Density-matrix bounds for H₂GeO as the Ge–O bond stretches, (6e, 5o)

The model geometry is planar C2v, with these bond lengths in Å: Ge–O 1.63; each Ge–H 1.54. Angle: H1–Ge–H2 114°. From there Ge–O is set to r = 1.4, 1.63, 2, 2.4, 2.8, 3.3 and 4.1 Å, the pieces moving rigidly. At each point H is the Coulomb Hamiltonian of 6 electrons in the 5 natural orbitals of a ¹A₁ CASSCF/cc-pVDZ solution, with 18 inner orbitals (9 a₁, 1 a₂, 3 b₁, 5 b₂) kept full. This finite model is defined by its integrals in double precision, and its lower bounds say nothing about the continuum.

Orbitals at 1.63 Å (C2v labels; main atomic weights):
1 (a₁): O 2s
2 (a₁): σ(Ge–O); O 2p 72%, Ge 4p 15%
3 (b₁): π(Ge–O); O 2p 72%, Ge 4p 27%
4 (b₁): π*(Ge–O); Ge 4p 63%, O 2p 26%, non-valence 11%
5 (a₁): σ*(Ge–O); Ge 4s 28%, Ge 4p 24%, O 2p 21%, non-valence 15%

E(r) is H's lowest singlet eigenvalue, in millihartree (mEh) from −2151.291 hartree. The correlation energy will mean its depth below the restricted Hartree–Fock solution of H that is reached from Φ, the closed-shell determinant of these orbitals with most weight in that state. How do the lower bounds hold up along this path, and do MP2 or coupled cluster fall below them?

Energy bounds are rounded outwards (lower ones down, upper ones up), and MP2, CCSD and CCSD(T) energies towards E. The bounds' gaps, and the percentages that follow, come from the printed numbers.

⟨H⟩ is linear in the one- and two-electron density matrices (the moments), so its minimum under conditions that every state obeys is a lower bound, here certified in interval arithmetic. The minimizing moments are called the optimum. With annihilators a, occupations n = a†a and their total N, ⟨B†B⟩ ≥ 0 for any linear combination B of monomials aa (D), a†a† (Q) or a†a (G). For aaa (T1) or a†aa (T2), the three-electron terms cancel in ⟨B†B + BB†⟩ ≥ 0. The moments are spin-invariant, and obey the sum rules ⟨X(N − 6)⟩ = ⟨XS_z⟩ = 0 for X = 1 or a†a.

Full CI gives the trial state Ψ (¹A₁), which is numerically exact, so the gaps below are the lower bounds' own slack.
r | natural occupations | weight of Φ | correlation energy | E ≤
1.4 Å | 2.00 1.98 1.96 0.04 0.02 | 0.97 | 61.5 | 9.240
1.63 Å | 2.00 1.96 1.93 0.07 0.04 | 0.95 | 80.0 | −80.904
2 Å | 2.00 1.91 1.83 0.17 0.09 | 0.87 | 118 | −37.331
2.4 Å | 2.00 1.76 1.58 0.42 0.24 | 0.70 | 128 | 30.31
2.8 Å | 2.00 1.50 1.26 0.74 0.50 | 0.46 | 120 | 62.872
3.3 Å | 2.00 1.24 1.08 0.92 0.76 | 0.29 | 122 | 73.789
4.1 Å | 2.00 1.07 1.02 0.98 0.93 | 0.21 | 125 | 76.635

Lower bounds, with each gap as a share of the correlation energy:
r | DQ | DQG | DQG+T1 | DQG+T1+T2
1.4 Å | −127.3 (222%) | 7.709 (2.5%) | 8.421 (1.3%) | 9.154 (0.14%)
1.63 Å | −272.5 (239%) | −83.74 (3.5%) | −82.556 (2.1%) | −81.188 (0.36%)
2 Å | −362 (275%) | −44.12 (5.8%) | −41.30 (3.4%) | −38.661 (1.1%)
2.4 Å | −438 (366%) | 21.33 (7.0%) | 25.03 (4.1%) | 27.71 (2.0%)
2.8 Å | −508 (476%) | 57.72 (4.3%) | 60.09 (2.3%) | 61.338 (1.3%)
3.3 Å | −573 (530%) | 71.807 (1.6%) | 73.374 (0.34%) | 73.522 (0.22%)
4.1 Å | −640 (573%) | 76.436 (0.16%) | 76.628 (0.0056%) | 76.632 (0.0024%)
mean seconds | 0.01 | 0.03 | 0.04 | 0.1

Next is the DQG optimum, uncertified. An eigenvalue is the least value of a condition's mean square over B with coefficients of norm 1 (– if above −10⁻⁵).
r | DQG gap | largest difference from Ψ's occupations | T1 eigenvalue | T2 eigenvalue | gap closed by T1
1.4 Å | 1.531 | 0.0021 | −0.00074 | −0.0015 | 47%
1.63 Å | 2.836 | 0.0050 | −0.0018 | −0.0032 | 42%
2 Å | 6.789 | 0.012 | −0.0092 | −0.016 | 42%
2.4 Å | 8.98 | 0.062 | −0.030 | −0.051 | 41%
2.8 Å | 5.152 | 0.024 | −0.035 | −0.060 | 46%
3.3 Å | 1.982 | 0.045 | −0.036 | −0.062 | 79%
4.1 Å | 0.199 | 0.019 | −0.034 | −0.057 | 96%

At 1.63 Å, Ψ has the leading weights |22200⟩ 0.946, |22020⟩ 0.025, |21111⟩ 0.019 (digits are occupations of that point's natural orbitals, in order). The DQG optimum violates T2, for example on orbitals 2 [σ(Ge–O)], 3 [π(Ge–O)], 4 [π*(Ge–O)] and 5 [σ*(Ge–O)]. Take B₁ = a†₅↓a₅↑a₄↑ and B₂ = a†₃↓a₅↑a₂↑ (braces are anticommutators).
rounded mean of | Ψ | DQG
{B₁†, B₁} = n₄↑n₅↑(1−n₅↓) + (1−n₄↑)(1−n₅↑)n₅↓ = n₅↓ + n₄↑n₅↑ − n₄↑n₅↓ − n₅↑n₅↓ | 0.0054 | 0.0056
{B₂†, B₂} = n₂↑(1−n₃↓)n₅↑ + (1−n₂↑)n₃↓(1−n₅↑) | 0.0008 | −0.0002
{B₁†, B₂} = [n₅↑ + (1−n₅↑)]a†₃↓a†₄↑a₅↓a₂↑ = a†₃↓a†₄↑a₅↓a₂↑ | −0.0020 | −0.0020
The last column's −0.0002 for B₂ is already impossible, and the cross term makes it worse. For B = B₁ + 2B₂, ⟨B†B + BB†⟩ = 0.0056 − 4×0.0002 − 4×0.0020 = −0.0032, against 0.0006 in Ψ. Alone, this 2×2 block gives E ≥ −83.62, closing 4.2% of the gap.

That optimum also violates T1, for example on orbitals 2 [σ(Ge–O)], 4 [π*(Ge–O)] and 5 [σ*(Ge–O)]. Take B₁ = a₅↑a₄↑a₂↓ and B₂ = a₅↑a₄↓a₂↑.
rounded mean of | Ψ | DQG
{B₁†, B₁} = n₂↓n₄↑n₅↑ + (1−n₂↓)(1−n₄↑)(1−n₅↑) = 1 − n₂↓ − n₄↑ − n₅↑ + n₂↓n₄↑ + n₂↓n₅↑ + n₄↑n₅↑ | 0.0054 | 0.0055
{B₂†, B₂} = n₂↑n₄↓n₅↑ + (1−n₂↑)(1−n₄↓)(1−n₅↑) | 0.0015 | 0.0017
{B₁†, B₂} = [n₅↑ + (1−n₅↑)]a†₂↓a†₄↑a₄↓a₂↑ = a†₂↓a†₄↑a₄↓a₂↑ | 0.0028 | 0.0037
In the last column the cross term's size exceeds the Cauchy–Schwarz limit √(0.0055×0.0017) = 0.0031. For B = B₁ − 2B₂, ⟨B†B + BB†⟩ = 0.0055 + 4×0.0017 − 4×0.0037 = −0.0025, against 0.0002 in Ψ. Alone, this 2×2 block gives E ≥ −83.72, closing 0.7% of the gap.

At 2.4 Å, where the DQG gap is largest in mEh, Ψ has the leading weights |22200⟩ 0.701, |22020⟩ 0.139, |21111⟩ 0.073. The DQG optimum violates T2, for example on orbitals 2 [σ(Ge–O)], 3 [π(Ge–O)], 4 [π*(Ge–O)] and 5 [σ*(Ge–O)]. Take B₁ = a†₅↓a₄↑a₃↑ and B₂ = a†₃↓a₃↑a₂↑.
rounded mean of | Ψ | DQG
{B₁†, B₁} = n₃↑n₄↑(1−n₅↓) + (1−n₃↑)(1−n₄↑)n₅↓ = n₅↓ + n₃↑n₄↑ − n₃↑n₅↓ − n₄↑n₅↓ | 0.002 | 0.001
{B₂†, B₂} = n₂↑n₃↑(1−n₃↓) + (1−n₂↑)(1−n₃↑)n₃↓ | 0.001 | −0.005
{B₁†, B₂} = −[n₃↑ + (1−n₃↑)]a†₃↓a†₄↑a₅↓a₂↑ = −a†₃↓a†₄↑a₅↓a₂↑ | −0.001 | −0.015
The last column's −0.005 for B₂ is already impossible, and the cross term makes it worse. For B = B₁ + B₂, ⟨B†B + BB†⟩ = 0.001 − 0.005 − 2×0.015 = −0.034, against 0.001 in Ψ. Alone, this 2×2 block gives E ≥ 22.98, closing 18% of the gap.

That optimum also violates T1, for example on orbitals 2 [σ(Ge–O)], 3 [π(Ge–O)], 4 [π*(Ge–O)] and 5 [σ*(Ge–O)]. Take B₁ = a₅↑a₂↓a₂↑ and B₂ = a₄↓a₃↑a₂↑.
rounded mean of | Ψ | DQG
{B₁†, B₁} = n₂↑n₂↓n₅↑ + (1−n₂↑)(1−n₂↓)(1−n₅↑) = 1 − n₂↑ − n₂↓ − n₅↑ + n₂↑n₂↓ + n₂↑n₅↑ + n₂↓n₅↑ | 0.003 | 0.000
{B₂†, B₂} = n₂↑n₃↑n₄↓ + (1−n₂↑)(1−n₃↑)(1−n₄↓) | 0.001 | −0.004
{B₁†, B₂} = [n₂↑ + (1−n₂↑)]a†₂↓a†₅↑a₄↓a₃↑ = a†₂↓a†₅↑a₄↓a₃↑ | 0.001 | 0.015
The last column's −0.004 for B₂ is already impossible, and the cross term makes it worse. For B = B₁ − B₂, ⟨B†B + BB†⟩ = 0.000 − 0.004 − 2×0.015 = −0.034, against 0.002 in Ψ. Alone, this 2×2 block gives E ≥ 22.90, closing 17% of the gap.

At 4.1 Å, Ψ has the leading weights |21111⟩ 0.247, |22200⟩ 0.211, |22020⟩ 0.201. The DQG optimum violates T1, for example on orbitals 2 [σ(Ge–O)], 3 [π(Ge–O)], 4 [π*(Ge–O)] and 5 [σ*(Ge–O)]. Take B₁ = a₄↓a₄↑a₂↑ and B₂ = a₅↓a₄↑a₃↑.
rounded mean of | Ψ | DQG
{B₁†, B₁} = n₂↑n₄↑n₄↓ + (1−n₂↑)(1−n₄↑)(1−n₄↓) = 1 − n₂↑ − n₄↑ − n₄↓ + n₂↑n₄↑ + n₂↑n₄↓ + n₄↑n₄↓ | 0.374 | 0.497
{B₂†, B₂} = n₃↑n₄↑n₅↓ + (1−n₃↑)(1−n₄↑)(1−n₅↓) | 0.165 | 0.076
{B₁†, B₂} = [n₄↑ + (1−n₄↑)]a†₂↑a†₄↓a₅↓a₃↑ = a†₂↑a†₄↓a₅↓a₃↑ | 0.248 | 0.222
In the last column the cross term's size exceeds the Cauchy–Schwarz limit √(0.497×0.076) = 0.194. For B = B₁ − 2B₂, ⟨B†B + BB†⟩ = 0.497 + 4×0.076 − 4×0.222 = −0.087, against 0.042 in Ψ. Alone, this 2×2 block gives E ≥ 76.463, closing 14% of the gap.

MP2, CCSD (iterated from the CISD amplitudes) and CCSD(T) are floating-point values for the same H, on the restricted Hartree–Fock solution that Φ relaxes to. A value below a lower bound is marked with the first rung that shows it. A – means that the method was not run, the reference being too poor, or did not converge. Unmarked values lie above E.
r | HOMO–LUMO gap (hartree) | MP2 | CCSD | CCSD(T)
1.4 Å | 0.91 | 18.4 | 9.57 | 9.436
1.63 Å | 0.69 | −70.3 | −79.91 | −80.37
2 Å | 0.46 | −12.6 | −31.9 | −36.39
2.4 Å | 0.36 | 130.0 | 41.6 | 18.5 < DQG
2.8 Å | 0.33 | 169.5 | – | –
3.3 Å | 0.33 | 185.6 | – | –
4.1 Å | 0.32 | 193.1 | – | –
CCSD(T) is below this H's exact energy at 2.4 Å, by at least 27.71 − 18.5 = 9.21 mEh (7.2% of the correlation energy).

One point's lower bound and another's upper bound enclose E(4.1 Å) − E(1.63 Å), which the trial energies put at 157.539.
conditions | at least | at most | width over that
DQG | 76.436 − (−80.904) = 157.34 | 76.635 − (−83.74) = 160.375 | 1.9%
DQG+T1 | 76.628 − (−80.904) = 157.532 | 76.635 − (−82.556) = 159.191 | 1.1%
DQG+T1+T2 | 76.632 − (−80.904) = 157.536 | 76.635 − (−81.188) = 157.823 | 0.18%
DQG proves that 1.63 Å is the lowest of these points in this orbital space, whereas DQ cannot rule out 1.4 Å, 2 Å, 2.4 Å, 2.8 Å, 3.3 Å or 4.1 Å.